Glauber dynamics of the Ising ferromagnet on the square lattice with diagonals

Every site of the square lattice with diagonals (each site has 4 axial bonds and 4 diagonal bonds) has a spin + or −. A configuration's weight has a factor 4/3 per bond with equal spins. At rate 1 each site is redrawn given the rest. Bound the generator's least nonzero decay rate Δ, for all large periodic systems whose sides are multiples of 6 cells.

All bounds and ranges are rounded outwards (lower limits down, upper ones up).

Dobrushin's bound. A one-site difference between two coupled copies heals at rate 1. It spreads to a neighbour no faster than its influence, the total variation by which it changes that neighbour's law. So Δ ≥ 1 − Σ influence. Throughout, outside neighbours are treated as independent, even if shared or adjacent, which only adds cases. A site's law, as one neighbour (the partner) changes, with one row for each value of its odds:
other neighbours | odds +:− without the partner | P(+) if the partner is +, − | influence (decimals rounded up)
axial bond:
axial +++, diagonal ++++ | 16384:2187 | 65536/72097, 4096/4825 | 0.0601
axial +++, diagonal +++− | 1024:243 | 4096/4825, 256/337 | 0.0893
axial +++, diagonal ++−− | 64:27 | 256/337, 16/25 | 1008/8425
axial +++, diagonal +−−− | 4:3 | 16/25, 1/2 | 7/50
axial +++, diagonal −−−− | 3:4 | 1/2, 9/25 | 7/50
axial ++−, diagonal −−−− | 27:64 | 9/25, 81/337 | 1008/8425
axial +−−, diagonal −−−− | 243:1024 | 81/337, 729/4825 | 0.0893
axial −−−, diagonal −−−− | 2187:16384 | 729/4825, 6561/72097 | 0.0601
diagonal bond:
axial ++++, diagonal +++ | 16384:2187 | 65536/72097, 4096/4825 | 0.0601
axial ++++, diagonal ++− | 1024:243 | 4096/4825, 256/337 | 0.0893
axial ++++, diagonal +−− | 64:27 | 256/337, 16/25 | 1008/8425
axial ++++, diagonal −−− | 4:3 | 16/25, 1/2 | 7/50
axial +++−, diagonal −−− | 3:4 | 1/2, 9/25 | 7/50
axial ++−−, diagonal −−− | 27:64 | 9/25, 81/337 | 1008/8425
axial +−−−, diagonal −−− | 243:1024 | 81/337, 729/4825 | 0.0893
axial −−−−, diagonal −−− | 2187:16384 | 729/4825, 6561/72097 | 0.0601
Here 1 − (4·0.14 + 4·0.14) is −3/25, so it fails.

Pairs. Minus the generator is a sum H of projectors hₓ = 1 − (conditional average over site x), which commute unless adjacent, so H² ≥ H + Σ{h,h′} over bonds. Also {h,h′} ≥ −c(h + h′), with c the two sites' maximal correlation given the rest. The largest distinct values:
bond | their odds without each other | joint weights | c²
axial | 4:3, 4:3 | [[16,9], [9,9]] | 63²/(25·18·25·18) = 49/2500
diagonal | 4:3, 4:3 | [[16,9], [9,9]] | 63²/(25·18·25·18) = 49/2500
So the largest c on each bond equals the largest influence, and this gains nothing on Dobrushin.

Clusters. A semidefinite program shares the products in H² among the bonds and the connected sets of k sites, so that each set's Σb{h,h′} + Σah is ≥ 0 for every boundary. Then Δ ≥ 1 − Σa, summed over the sets that contain a site.
k | shapes | boundary cases | Δ ≥ (each a constant) | Δ ≥ (each a depends on the neighbours) | unknowns in the latter | seconds
2 | 2 | 72 | fails (≈ −0.12) | fails (≈ −0.068) | 32 | 0.06
3 | 4 | 1220 | fails (≈ −0.12) | fails (≈ −0.033) | 224 | 2

Upper bound. Δ ≤ ⟨H²⟩/⟨H⟩ for any test function. Take Σεₓuₓ, with u = 1, −1 on +, − and ε of one sign. With dₓ = hₓuₓ, the ratio is 1 + 2Σ_bonds Re(ε*ε′)⟨dd′⟩/Σ_sites |ε|²⟨d²⟩. Each average lies between its extremes over all boundary conditions of a surrounding patch:
patch | ⟨d²⟩ | ⟨dd′⟩ axial | ⟨dd′⟩ diagonal | Δ ≤
14 sites (0.1 s) | 0.56 to 0.83 | −0.105 to −0.053 | −0.102 to −0.052 | 0.494
20 sites (1 s) | 0.604 to 0.801 | −0.0985 to −0.06 | −0.0976 to −0.0577 | 0.413
Per cell, the last is 1 + (−4·0.06 − 4·0.0577)/(0.801). So Δ ≤ 0.413, and none of these lower bounds is positive.